Free energy of the spin-½ Heisenberg antiferromagnet in a field on the PtS net at T = 5

The infinite PtS net has sites A, B, C and D in each cell (x,y,z). The bonds are A–B, A–B(−1,0,0), A–D(0,0,−1), A–D(−1,0,−1), B–C, B–C(0,−1,0), C–D, C–D(0,1,0) and their translates, where a bare letter means cell 0. Each site has Pauli matrices σ = (X, Y, Z), and H is the sum of σᵢ·σⱼ over bonds and −Zᵢ over sites. Bound f = −T ln tr e^(−H/T) per site.

Bounds are rounded outwards (lower ones down, upper ones up). Gaps and their scale Δ come from the printed numbers, and Δ is rounded up.

Cover the lattice with copies of a tile of N sites. The product of their Gibbs states gives Nf ≤ −T ln tr e^(−H_tile/T) + ⟨cut bonds⟩ (Gibbs–Bogoliubov). For a lower bound, put bonds related by H's symmetries in one class, and divide each coupling in the tile by the share of its class that the tiles keep. H is then the mean of that tiling's symmetric images, and as f is concave in H, Nf is at least the scaled tile's free energy.

The tile 1 = A, 2 = B, 3 = C, 4 = D has these levels, with Sᶻ = ΣZᵢ/2.
total spin 0: −3 − 2√3, −3 + 2√3
total spin 1: −1 − 2√2, −1, −1 + 2√2
total spin 2: 3
These are without the field, which adds −2 Sᶻ.
The trace is e^(1.29) + e^(1.17) + e^(0.77) + e^(3/5) + e^(0.37) + … ≈ 20.614, and the cut bonds add 0.1031, so f ≤ −3.7566. Scaling 1–2, 2–3, 3–4 by 8/3 makes the trace e^(3.45) + e^(2.44) + e^(2.04) + e^(1.64) + e^(14/15) + … ≈ 64.328, so f ≥ −5.2050.

These are the bounds from the most compact tiles found, with times that leave out that search.
N | bonds kept | f ≥ | f ≤ | time
4 | 3 of 8 | −5.2050 | −3.7566 | 0.01 s
8 | 9 of 16 | −4.6749 | −3.8819 | 0.04 s
12 | 14 of 24 | −4.6159 | −3.8920 | 3 s

Now order the sites by z, then y, then x, then letter. Give each a shield, a few earlier sites, and let h be its bonds to earlier sites plus its field. By strong subadditivity, f is at least the mean over sites of ⟨h⟩ − T[S(site and shield) − S(shield)]. Each term alone is at least −T ln λmax(R), where R is e^(−h/T) traced over the site.
A has the earlier neighbours B(−1,0,0), D(0,0,−1), D(−1,0,−1), and R has eigenvalues 2.093 (×2), 2.268 (×2), 2.489, 2.675, 2.865, 3.060. Its shield then grows by C(0,−1,0).
B has the earlier neighbours A, C(0,−1,0), and R has eigenvalues 2.040, 2.241, 2.420, 2.604. Its shield then grows by D(1,0,−1), D(0,0,−1).
C has the earlier neighbour B, and R has eigenvalues 2.093, 2.268. Its shield then grows by C(0,−1,0), D(0,1,−1), D(−1,0,0).
D has the earlier neighbours C, C(0,−1,0), and R has eigenvalues 2.040, 2.241, 2.420, 2.604. Its shield then grows by D(−1,0,0), C(1,−1,0).
So −(5/4) ln(3.060 × 2.604 × 2.268 × 2.604) gives f ≥ −4.82. The Markov entropy decomposition instead minimizes that mean over density matrices that agree wherever their images under H's symmetries overlap, with shields grown to k sites. Its gap to the best tiling's f ≤ −3.8920 is given relative to Δ = 0.724, the most that the best lower bound lets f lie below −T ln 2.
k | unknown averages | f ≥ | gap/Δ | time
1 | 44 | −4.3995 | 70% | 0.2 s
2 | 44 | −4.3444 | 62% | 0.1 s
3 | 117 | −4.2762 | 53% | 0.3 s
4 | 493 | −4.1897 | 41% | 1 s

These are some uncertified averages in the density matrices that attain those bounds.
average | k = 1 | k = 2 | k = 4
⟨XX⟩ on A, B | −0.296 | −0.281 | −0.235
⟨ZZ⟩ on A, B | −0.284 | −0.269 | −0.223
⟨Z⟩ on A | 0.083 | 0.087 | 0.089
⟨Z⟩ on B | 0.083 | 0.083 | 0.089
⟨ZZ⟩ on B(−1,0,0), D(0,0,−1) | 0.331 | 0.332 | 0.113
⟨ZZ⟩ on B(−1,0,0), D(−1,0,−1) | 0.331 | 0.332 | 0.088
⟨ZZ⟩ on D(0,0,−1), D(−1,0,−1) | 0.331 | 0.332 | 0.060
⟨ZZ⟩ on A, C(0,−1,0) | 0.330 | 0.331 | 0.095
⟨ZZ⟩ on C, C(0,−1,0) | 0.330 | 0.110 | 0.086

With translations as the only lattice symmetry, k = 3 gives −4.2846. For comparison, the high-temperature series −T ln 2 − (7/2)T⁻¹ + (13/12)T⁻³ is no bound. It is set beside the bounds on f here.
T | k = 3 ≥ | tiles ≤ | series
20 | −14.061 | −13.973 | −14.038
10 | −7.331 | −7.149 | −7.280
5 | −4.277 | −3.892 | −4.157
5/2 | −3.300 | −2.523 | −3.064
5/4 | −3.272 | −2.123 | −3.112